A lower bound worked in full for HSiPH⁻ with its H1–Si–P–H2 dihedral at 90°, (4e, 3o)

The model geometry is planar Cs, with these bond lengths in Å: Si–P 2.15; Si–H1 1.56; P–H2 1.45. Angles: H1–Si–P 94°, H2–P–Si 95°. Dihedral: H1–Si–P–H2 180°. From there the two halves turn rigidly about Si–P, until the dihedral H1–Si–P–H2 is 90°. H is the Coulomb Hamiltonian of 4 electrons in the 3 natural orbitals of a singlet CASSCF/cc-pVDZ solution, with 14 inner orbitals kept full.

Orbitals (main atomic weights):
1: nonbonding; Si 3s 29%, Si 3p 28%, P 3p 23%
2: nonbonding; P 3p 49%, Si 3p 46%
3: nonbonding; Si 3p 50%, P 3p 44%

With E_pq = Σ_σ a†_pσ a_qσ, and leaving out the constant energy of the nuclei and inner orbitals, H = Σ h_pq E_pq + ½ Σ (pq|rs)(E_pq E_rs − δ_qr E_ps). The integrals below, rounded to whole millihartrees (mEh), define this finite model, whose lower bounds say nothing about the continuum. Those not related to them by permutation symmetry are zero.
h₁₁ = −998, h₂₂ = −811, h₃₃ = −800, h₁₂ = −31, h₁₃ = 11, h₂₃ = 45
(11|11) = 301, (22|22) = 286, (33|33) = 284, (11|22) = 269, (11|33) = 271, (22|33) = 280
(12|12) = 28, (13|13) = 34, (23|23) = 73
(11|12) = 3, (11|13) = 5, (11|23) = 3, (12|13) = 2, (12|22) = 3, (12|23) = −11, (12|33) = 13, (13|22) = −8, (13|23) = 22, (13|33) = −3, (22|23) = −16, (23|33) = −12

Enclose its lowest singlet energy E by a trial state and a certificate short enough to check.

Energy bounds are rounded outwards (lower ones down, upper ones up), and floors on eigenvalues are rounded down. Gaps come from the printed energies.

The determinant Φ with occupations |220⟩ has E₀ = 2h₁₁ + 2h₂₂ + (11|11) + (22|22) + 4(11|22) − 2(12|12) = −2011. These orthogonal functions have its spin:
E₃₂²Φ/2, with coupling to Φ (23|23) = 73, lies −2h₂₂ + 2h₃₃ − (22|22) + (33|33) − 4(11|22) + 4(11|33) + 2(12|12) − 2(13|13) = 16 above it
On Φ and these, H − E₀ has the lower triangle [0; 73, 16]. The coefficients 1, −0.9 give E ≤ −2011 − 118.44/1.81 ≤ −2076.43. Full CI, which is numerically exact, gives E ≤ −2076.557, so the correlation energy E₀ − E is 65.557 mEh.

On 4 electrons, H is a sum over pairs of K = (h + h′)/3 + v, where h and h′ act on the pair's two electrons and v is their repulsion. A singlet has on average 3 singlet and 3 triplet pairs. Each costs at least K's lowest eigenvalue for its spin (the D condition). The normalized pair 11 has 2×(−998)/3 + 301 = −364.3, and 12 has (−998 − 811)/3 + 269 ± 28. Here are K's blocks, as rounded lower triangles, each with a floor on its eigenvalues that was proved by exact elimination.
Singlet 11, 12, 13, 22, 23, 33: [−364.3; −10.4, −306.0; 12.3, 20.0, −294.3; 28.0, −10.4, −15.6, −254.7; 2.8, −15.3, 24.7, −1.4, −184.0; 34.0, 31.1, 0.9, 73.0, 4.2, −249.3] ≥ −382.2
Triplet 12, 13, 23: [−362.0; 16.0, −362.3; −6.7, −19.3, −330.0] ≥ −380.2
So E ≥ −3×382.2 − 3×380.2 = −2287.2, a gap of 321% of the correlation energy.

Holes give the Q condition. The full shell has the Fock elements F₁₁ = −998 + 301 + 2×269 − 28 + 2×271 − 34 = 321, F₂₂ = −811 + 286 + 2×269 − 28 + 2×280 − 73 = 472, F₃₃ = −800 + 284 + 2×271 − 34 + 2×280 − 73 = 479, F₁₂ = −21, F₁₃ = 8 and F₂₃ = 21, and the energy tr(h + F) = −1337. Its 2 holes have −F for h and the same repulsion, and form one singlet pair.
Singlet 11, 12, 13, 22, 23, 33: [−341.00; 33.94, −496.00; −4.24, −16.00, −495.00; 28.00, 33.94, −15.56, −658.00; 2.83, −27.00, 56.00, −52.33, −598.00; 34.00, 31.11, −15.56, 73.00, −46.67, −674.00] ≥ −739.56
So E ≥ −1337 − 739.56 = −2076.56, which is exact but for rounding, since any state of one pair is allowed.